Two electrons in a triple well, in one dimension

Two electrons (ħ = m = 1) move in the continuum on the whole line, in the potential v(x) = −4/cosh²(x + 3) − 5/cosh²(x) − 4/cosh²(x − 3). They have the softened Coulomb repulsion w(r) = 2/√(r² + 0.0625). E is the lowest singlet, and E′ the lowest triplet.

Bounds, including those on v, orbital energies and Onsager's cost, are rounded outwards (lower ones down, upper ones up). Gaps come from the printed numbers.

Cutting the line at ±7 with Neumann conditions can only lower E, and v ≥ −0.006 outside. With one or two electrons out there, their repulsion dropped and the rest bounded as below, the energy is at least −3.777 − 0.006 = −3.783 or −2 × 0.006 = −0.012. So a lower bound for |x| < 7 holds on the whole line, up to −3.783.

Inside the cuts, orbitals 1 to 5 have energies of at least −3.777, −2.909, −2.899, −1.792, −1.191. Dropping w gives E ≥ −2 × 3.777 = −7.554.

Onsager: w is positive definite, so the two electrons with countercharges 0.3, 0.5 and 0.3 at −3, 0 and 3 have energy ≥ 0, self-terms included. In place of their repulsion, v gains 0.3w(|x + 3|) + 0.5w(|x|) + 0.3w(|x − 3|), at a cost of ½(2 + 0.3² + 0.5² + 0.3²)w(0) + 0.3w(3) + 0.09w(6) ≤ 9.950. The new levels inside the cuts give E ≥ −2 × 1.186 − 9.950 = −12.322, worse than dropping w.

A preliminary trial state gives E ≤ −5.97. Bazley's inequality w ≥ P[P(w + c)⁻¹P]⁻¹P − c holds for any projection P and shift c > 0. If P keeps the orbital products with energy under the cutoff −5.97 + c, all others stay at or above −5.97, and a finite matrix gives the bound. For the orbitals (1,1) alone, ⟨w⟩ ≈ 4.226 would become 1/0.30282 − 0.15 ≈ 3.152 at c = 0.15. The cutoff −5.82 keeps (1,1), (1,2) and (1,3), where 1/(w + 0.15) ≈ [[0.303, 0, −0.067], [0, 1.183, 0], [−0.067, 0, 1.194]]. From unrounded entries and orbital energies, H becomes [[−4.359, 0, 0.187], [0, −5.990, 0], [0.187, 0, −5.977]], which gives −5.999. The final trial state's main configurations in the first eight orbitals have these uncertified weights.
orbitals | energy | in that matrix's lowest state | in the final trial state
(1,3) | −3.777 − 2.899 = −6.676 | 0.9872 | 0.9718
(1,1) | −2 × 3.777 = −7.554 | 0.0128 | 0.0132
(1,5) | −3.777 − 1.191 = −4.968 | left out | 0.0057
(2,2) | −2 × 2.909 = −5.818 | left out | 0.0053
(2,4) | −2.909 − 1.792 = −4.701 | left out | 0.0036
all others | – | under 0.0005 | 0.0004

Rayleigh–Ritz with walls at ±7 gives upper bounds, and gaps are relative to w's effect, 1.57.
c | cutoff | Neumann states | lower | upper | gap | time
0.15 | −5.82 | 3 | −5.999 | −5.944 | 3.5% | 40 ms
2 | −3.97 | 14 | −5.9795 | −5.9781 | 0.089% | 40 ms
5 | −0.97 | 50 | −5.979248 | −5.979205 | 0.0027% | 50 ms
10 | 4.03 | 135 | −5.979239 | −5.979223 | 0.0010% | 70 ms
At the fixed cutoff −0.97, c = 0.25 gives −5.979320, c = 2.5 gives −5.979266, c = 5 gives −5.979248 and c = 5.5 gives only the omitted states' −0.97 − 5.5 = −6.47. Altogether −5.979239 ≤ E ≤ −5.979223.

The same method encloses the other state.
state | bound without w (inside the cuts) | main orbitals and weight | lower | upper | minus E
lowest triplet | −6.686 | (1,2), 98% | −5.9783095 | −5.9783050 | [0.0009135, 0.0009340]

Other repulsions give:
w | E | E′ − E
0.2/√(r² + 0.0625) | [−7.13934, −7.13923] | [0.52768, 0.52780]
0.5/√(r² + 0.0625) | [−6.59696, −6.59669] | [0.09384, 0.09412]
1/√(r² + 0.0625) | [−6.33076, −6.33074] | [0.00585, 0.00588]
3/√(r² + 0.0625) | [−5.64250, −5.64248] | [0.00025, 0.00028]